A particle on a star with six arms with three leads

A particle hops with amplitude −1 along the bonds 1–2, 1–3, 1–4, 1–5, 1–6, 1–7, and along semi-infinite chains: one at site 3, one at site 6 and one at site 7. The graph's sites have energies ε, and the chains' sites 0. Is the bottom of the spectrum, E₀, a bound state below the band edge −2?
  (a) ε = (0, 0, 0, 0, 0, 0, 0)
  (b) ε = (0, 1, 0, 0, 0, 0, 0)
  (c) ε = (1, 0, 1, −1, 1, −1, −1)
  (d) ε = (0, 0, 0, 1, 0, −1, 0)

Bounds are rounded outwards (lower ones down, upper ones up). Percentages come from the rounded numbers as printed.

(a) No hopping is positive, so for any positive ψ, H minus the ratios Hψ/ψ is a sum of squares. The least ratio is therefore a lower bound, even if ψ is not normalizable. Let ψ change by a factor x with each step out along a chain, where the ratio is then −x − 1/x. With x = 1/2 and ψ = (23, 9, 11, 9, 9, 11, 11), Hψ on the graph is
  −9 − 11 − 9 − 9 − 11 − 11 = −60, −23, −23 − 11/2 = −57/2, −23, −23, −23 − 11/2 = −57/2, −23 − 11/2 = −57/2
The least ratio is −60/23 there and −5/2 outside, so E₀ ≥ −60/23 ≥ −2.6087.

For an upper bound, take x = 1/2 and ψ = (8, 3, 4, 3, 3, 4, 4). A chain at site i has the amplitudes ψᵢx, ψᵢx², …, which add ψᵢ²x²/(1 − x²) to the squared norm and −2ψᵢ²x/(1 − x²) to the energy. Over the chains Σψᵢ² = 48, so ⟨H⟩ = [−2(24 + 32 + 24 + 24 + 32 + 32) − 48·(4/3)]/[139 + 48·(1/3)] = −80/31 ≤ −2.5806. As that is below −2, the particle binds.

Hence −2.6087 ≤ E₀ ≤ −2.5806, a gap of 4.8% of the trial state's binding energy (2.5806 − 2 = 0.5806). Numerically (uncertified) E₀ ≈ −2.5835, so the lower bound has 90% of the slack.

(b) With x = 1/2 and ψ = (28, 8, 14, 11, 11, 14, 14), Hψ is
  −8 − 14 − 11 − 11 − 14 − 14 = −72, 8 − 28 = −20, −28 − 7 = −35, −28, −28, −28 − 7 = −35, −28 − 7 = −35
The least ratio is −18/7 there and −5/2 outside, so E₀ ≥ −18/7 ≥ −2.5715.

For an upper bound, take x = 1/2 and ψ = (8, 2, 4, 3, 3, 4, 4). Over the chains Σψᵢ² = 48, so ⟨H⟩ = [−2(16 + 32 + 24 + 24 + 32 + 32) + 4 − 48·(4/3)]/[134 + 48·(1/3)] = −38/15 ≤ −2.5333. As that is below −2, the particle binds.

Hence −2.5715 ≤ E₀ ≤ −2.5333, a gap of 7.2% of the trial state's binding energy (2.5333 − 2 = 0.5333). Numerically E₀ ≈ −2.5362, so the lower bound has 92% of the slack.

(c) With x = 1/2 and ψ = (30, 12, 10, 20, 9, 28, 28), Hψ is
  30 − 12 − 10 − 20 − 9 − 28 − 28 = −77, −30, 10 − 30 − 5 = −25, −20 − 30 = −50, 9 − 30 = −21, −28 − 30 − 14 = −72, −28 − 30 − 14 = −72
The least ratio is −18/7 there and −5/2 outside, so E₀ ≥ −18/7 ≥ −2.5715.

For an upper bound, take x = 1/2 and ψ = (7, 3, 2, 5, 2, 7, 7). Over the chains Σψᵢ² = 102, so ⟨H⟩ = [−2(21 + 14 + 35 + 14 + 49 + 49) + 49 + 4 − 25 + 4 − 49 − 49 − 102·(4/3)]/[189 + 102·(1/3)] = −566/223 ≤ −2.5381. As that is below −2, the particle binds.

Hence −2.5715 ≤ E₀ ≤ −2.5381, a gap of 6.2% of the trial state's binding energy (2.5381 − 2 = 0.5381). Numerically E₀ ≈ −2.5430, so the lower bound has 85% of the slack.

(d) With x = 4/9 and ψ = (29, 11, 13, 8, 11, 23, 13), Hψ is
  −11 − 13 − 8 − 11 − 23 − 13 = −79, −29, −29 − 52/9 = −313/9, 8 − 29 = −21, −29, −23 − 29 − 92/9 = −560/9, −29 − 52/9 = −313/9
The least ratio is −79/29 there and −97/36 outside, so E₀ ≥ −79/29 ≥ −2.7242.

For an upper bound, take x = 4/9 and ψ = (8, 3, 4, 2, 3, 6, 4). Over the chains Σψᵢ² = 68, so ⟨H⟩ = [−2(24 + 32 + 16 + 24 + 48 + 32) + 4 − 36 − 68·(72/65)]/[154 + 68·(16/65)] ≤ −2.6902. As that is below −2, the particle binds.

Hence −2.7242 ≤ E₀ ≤ −2.6902, a gap of 4.9% of the trial state's binding energy (2.6902 − 2 = 0.6902). Numerically E₀ ≈ −2.6972, so the lower bound has 79% of the slack.